Two protons and three neutrons in the 0h11/2 shell with J = 0 and J = 1 pairing: bounds on the lowest I = 35/2, T = 1/2 level

Two protons and three neutrons occupy one j = 11/2 orbit, a finite basis of 24 states. In MeV,
H = −n₀ − 0.5 n₁,
where n_J counts the pairs of angular momentum J = 0, …, 11 (isospin 1 for even J, 0 for odd). Bound E, the lowest of the nine levels with total spin I = 35/2 and isospin T = 1/2.

After allowing for any numerical error, bounds are rounded outwards (lower ones down, upper ones up), and the certificate's collected terms down. Gaps and percentages come from the printed numbers.

⟨H⟩ depends only on the mean n_J ≥ 0, so minimizing it under any conditions that every state obeys bounds E from below. There are 5·4/2 = 10 pairs, so E ≥ 10·(−1) = −10. Written as a sum over pairs, T² fixes Y = n₀ + n₂ + n₄ + n₆ + n₈ + n₁₀ at T(T + 1)/2 + 3·5·3/8 = 6. Likewise I² fixes X = 2 n₁ + 6 n₂ + 12 n₃ + 20 n₄ + 30 n₅ + 42 n₆ + 56 n₇ + 72 n₈ + 90 n₉ + 110 n₁₀ + 132 n₁₁ at I(I + 1) + 5·3·j(j + 1) = 1295/4 + 2145/4 = 860. These sum rules give −2.99, at n₀ = 164/55, n₁₀ = 166/55 and n₁₁ = 4.

The square of the rank-k multipole operator (k = 2, …, 11) can't be negative. Recoupled into pairs, it is G_k = 5 + 2 Σ R_k(J) n_J ≥ 0, with R_k(J) = −12(−1)^J{11/2 11/2 J; 11/2 11/2 k} (a 6j symbol). The isovector one (k ≥ 1) is G′_k = 15 + 2 (Σ_(J even) − 3 Σ_(J odd)) R_k(J) n_J ≥ 0. The SO(5) quasi-spin Casimir gives n₀ = [(5 − v)(25 − v)/4 + t(t + 1) − 3/4]/12 at seniority v and reduced isospin t. State counting allows (v, t) = (5, 1/2), so n₀ = 0.

Of these 22 inequalities the minimum violates eight. Each step imposes the violated one that raises the bound most. Only the closest runners-up are named, and bounds come from the unrounded minima.
1. Imposing n₀ ≤ 0 gives E ≥ −1.27, at n₁ = 164/65, n₁₀ = 6 and n₁₁ = 96/65. In its place, G₅ (which was −2.4) would give −2.43, G₇ (which was −1.3) would give −2.56 and G′₁ (which was −8.0) would give −2.61.
2. G₃ = 5 − (6006 n₀ + 4998 n₁ + 3198 n₂ + 1006 n₃ − 1058 n₄ − 2450 n₅ − 2730 n₆ − 1722 n₇ + 294 n₈ + 2358 n₉ + 2574 n₁₀ − 2178 n₁₁)/3003 is −3.27 there. Imposing G₃ ≥ 0 gives E ≥ −0.98, at n₁ ≈ 1.956, n₆ ≈ 1.084, n₁₀ ≈ 4.916 and n₁₁ ≈ 2.044. In its place, G₅ (which was −1.7) would give −1.09, G′₄ (which was −3.2) would give −1.09 and G′₂ (which was −4.9) would give −1.15.
3. G′₂ = 15 + (10010 n₀ − 27510 n₁ + 7562 n₂ − 15990 n₃ + 2690 n₄ + 210 n₅ − 2590 n₆ + 13314 n₇ − 5110 n₈ + 12090 n₉ − 550 n₁₀ − 18150 n₁₁)/5005 is −4.26 there. Imposing G′₂ ≥ 0 gives E ≥ −0.87, at n₁ ≈ 1.736, n₆ ≈ 0.8380, n₇ ≈ 0.5969, n₁₀ ≈ 5.162 and n₁₁ ≈ 1.667. In its place, G₅ (which was −0.97) would give −0.96.
4. G₅ = 5 − (14586 n₀ + 8466 n₁ − 102 n₂ − 5950 n₃ − 5695 n₄ − 307 n₅ + 4953 n₆ + 4269 n₇ − 2445 n₈ − 5625 n₉ + 4851 n₁₀ − 1089 n₁₁)/7293 is −1.12 there. Imposing G₅ ≥ 0 gives E ≥ −0.83, at n₁ ≈ 1.66, n₆ ≈ 0.277, n₇ ≈ 0.694, n₈ ≈ 1.08, n₁₀ ≈ 4.64 and n₁₁ ≈ 1.65. In its place, G′₄ (which was −0.39) would give −0.86.
Now all 22 hold. For a certificate, subtract the conditions with rounded multipliers, collect terms, and give all 10 pairs the lowest coefficient:
H ≥ H − 0.734 (−n₀) − 0.0738 G₃ − 0.027 G′₂ − 0.035 G₅ − 0.0888 (Y − 6) − 0.00175 (X − 860)
≥ 1.0888 − 0.1912 n₀ − 0.1917 n₁ − 0.0620 n₂ + 0.0614 n₃ − 0.1917 n₄ − 0.1154 n₅ − 0.1917 n₆ − 0.1917 n₇ − 0.1918 n₈ − 0.1918 n₉ − 0.1918 n₁₀ − 0.1919 n₁₁
≥ 1.0888 − 10·0.1919 ≥ −0.84. The unrounded certificate, which isn't printed, proves the stronger −0.83.
Leaving out one group at a time, the linear program falls to −2.11 without seniority, to −1.04 without the odd-rank G_k and to −0.96 without the G′_k, and can spare the even-rank G_k.

Trial states in this sector bound E from above. The best I = 35/2, T = 1/2 vector in 39 determinants (40 ms), with n_J ≈ 0, 0, 0.0004, 0.002, 0.40, 0.32, 1.25, 0.39, 1.37, 2.19, 2.97, 1.10, gives E ≤ 0.01. (A state of greatest G₂ does as well, to two decimals.) The best vector's excess of 0.85 MeV over −0.84 comes from the certificate's terms (multiplier times value in the unrounded state), led by 0.027·15.2 for G′₂ (48%), 0.0738·3.17 for G₃ (28%), 0.035·4.59 for G₅ (19%) and 0.0765·0.315 for n₅ (3%). The other 2% is rounding and smaller terms.

For O of the form a†a†a† (T1) or a†a†a (T2), the three-body terms of O†O + OO† ≥ 0 cancel, which leaves 61 matrix conditions on the n_J, of size ≤ 12. Another minimum of the linear program violates 16, above all T2 at rank 5/2 and isospin 1/2. That one implies −37 n₀ − 51 n₁ + 13 n₂ + 56 n₃ + 46 n₄ + 59 n₅ + 6 n₆ − 6 n₇ + 52 n₈ + 36 n₉ − 23 n₁₀ + 29 n₁₁ ≥ 0, where step 4 has −90, and this cut alone gives −0.78. With all 61, a minimum (uncertified) has n_J ≈ 0, 1.26, 0.00, 0.00, 0.00, 0.00, 0.60, 0.29, 1.82, 0.78, 3.59, 1.67.
conditions | E ≥ | gap | time
sum rules | −2.99 | 300% | <1 ms
linear program | −0.83 | 84% | 5 ms
+ T1 | −0.83 | 84% | 40 ms
+ T2 | −0.63 | 64% | 0.1 s
Gaps to the upper bound are shares of the 1 MeV spread of the pair energies. So −0.63 ≤ E ≤ 0.01 MeV, with the lower bound from the T2 row, whose own certificate isn't printed.

Nearby spins have these numbers of levels, two lower bounds and upper bound.
I | levels | linear program | + T1, T2 | E ≤
27/2 | 22 | −1.91 | −1.65 | −1.22
29/2 | 18 | −1.68 | −1.44 | −0.98
31/2 | 15 | −1.63 | −1.38 | −0.96
33/2 | 11 | −0.89 | −0.70 | −0.42
35/2 | 9 | −0.83 | −0.63 | 0.01
37/2 | 6 | −0.77 | −0.57 | 0.01
39/2 | 5 | −0.70 | −0.49 | 0.01
41/2 | 3 | −0.63 | −0.41 | 0.01
A further trial vector, of unrestricted spin, puts the lowest T = 1/2 level at or below −2.10. Run on all 24 possible spins, listed or not, the linear program leaves 3/2 ≤ I ≤ 17/2 for it, the least bound among the rest being −2.08 at I = 19/2. Adding T1 and T2 proves that I = 11/2, the least bound among the rest being −2.08 at I = 19/2, where only the linear program was run.